He⁺ in a spherical cavity with a harmonic potential: local-energy bounds

In atomic units, H = −½∇² − 2/r + 0.03125r² acts in the 3D continuum region r < 3, with ψ = 0 at r = 3. Bound E, the lowest level with ℓ = 0, from both sides. Levels are counted within that sector.

Bounds, including intermediate ones, are rounded outwards (lower ones down, upper ones up). Gaps and shortfalls come from the printed numbers.

The term 0.03125r² is at least 0. Removing the wall at r = 3 lowers every level, to the Coulomb level n = 1, so E ≥ −2²/(2·1²) = −2.000. The tangent 2/r ≤ (1/8)/r² + 8 turns the empty cavity's Bessel order 1/2 into 0. That function's first positive zero exceeds 2.404, so E ≥ 2.404²/18 − 8 ≥ −7.679.

Put r = 3x and write the radial function as f(x). On 0 < x < 1,
  Hf = [−16x f″ − 32f′ − (192 − 81x³)f]/(288x).
The boundary condition is f(1) = 0. If f > 0 inside, E lies between the extremes of the local energy e = Hf/f (Barta). For e to stay finite, f needs f′(0) = −6f(0) (the cusp) and f″(1) = −2f′(1).

For f = a₀ + a₁x + a₂x² + a₃x³ that means 6a₀ + a₁ = 0, a₀ + a₁ + a₂ + a₃ = 0 and a₁ + 3a₂ + 6a₃ = 0, so f = 1 − 6x + 8x² − 3x³ = (1 − x)(1 − 5x + 3x²). It has a zero between 0 and 1/2, since f(1/2) = −3/8, and gives no bound.

Degree 8 allows:
  f = (1 − x)(46 − 230x + 575x² − 899x³ + 919x⁴ − 596x⁵ + 222x⁶ − 36x⁷) = 46 − 276x + 805x² − 1474x³ + 1818x⁴ − 1515x⁵ + 818x⁶ − 258x⁷ + 36x⁸,
  f′ = −276 + 1610x − 4422x² + 7272x³ − 7575x⁴ + 4908x⁵ − 1806x⁶ + 288x⁷,
  f″ = 1610 − 8844x + 21816x² − 30300x³ + 24540x⁴ − 10836x⁵ + 2016x⁶,
  288x·Hf = −24288x + 128448x² − 295026x³ + 355788x⁴ − 193611x⁵ − 45282x⁶ + 155322x⁷ − 129627x⁸ + 66258x⁹ − 20898x¹⁰ + 2916x¹¹,
  e = (−8096 + 34720x − 63622x² + 54974x³ − 9563x⁴ − 24657x⁵ + 27117x⁶ − 16092x⁷ + 5994x⁸ − 972x⁹)/(4416 − 22080x + 55200x² − 86304x³ + 88224x⁴ − 57216x⁵ + 21312x⁶ − 3456x⁷).
Expand both polynomials in x^j(1 − x)^(9 − j):
j | numerator | denominator | ratio
0 | −8096 | 4416 | −1.833
1 | −38144 | 17664 | −2.159
2 | −77318 | 37536 | −2.060
3 | −98284 | 52800 | −1.861
4 | −91557 | 49536 | −1.848
5 | −64328 | 32160 | −2.000
6 | −30175 | 15072 | −2.002
7 | −9061 | 4800 | −1.888
8 | −1896 | 960 | −1.975
9 | −197 | 96 | −2.052
The denominators are positive, so f has no other zero and e is a weighted mean of the ratios. Rows 1 and 0, rounded outwards, prove −2.160 ≤ E ≤ −1.833. Subdivision sharpens that to −2.053 ≤ E ≤ −1.833, with e least at x = 1.

The next level in the sector is Δ ≈ 2.12 higher. Polynomials fitted to flatten e about a numerical solution's energy, checked exactly, give:
degree | lower | upper | gap/Δ | seconds
5 | −3.2 | 0.2 | 1.6 | 0.008
7 | −2.06 | −1.82 | 0.11 | 0.01
9 | −1.9793 | −1.9700 | 0.0044 | 0.02
11 | −1.97500 | −1.97473 | 1.3e-4 | 0.02
14 | −1.97486330 | −1.97486261 | 3.3e-7 | 0.03

At E ≈ −1.975 the eigenfunction's series begins 1 − 6x + 17.9x² − 35.7x³ + 53.5x⁴ − 64.7x⁵, and f/46 begins 1 − 6x + 17.5x² − 32.0x³ + 39.5x⁴ − 32.9x⁵. The printed f of degree 8 has ⟨r⟩ ≈ 0.7309, against 0.7312 for the eigenfunction (both uncertified). Its bounds are 0.10 Δ apart, while its mean energy is only 4.4e-5 Δ above E (from unrounded values). The comparison bounds fall short of the best upper bound by 0.012 Δ (free atom) and 2.7 Δ (inverse-square tangent).

Local-energy bounds on the lowest level at four values of ℓ:
ℓ | lower | upper
0 | −1.9749 | −1.9748
1 | −0.1412 | −0.1411
2 | 0.8325 | 0.8326
3 | 1.8156 | 1.8157
So E lies below every level of ℓ = 1, 2 and 3.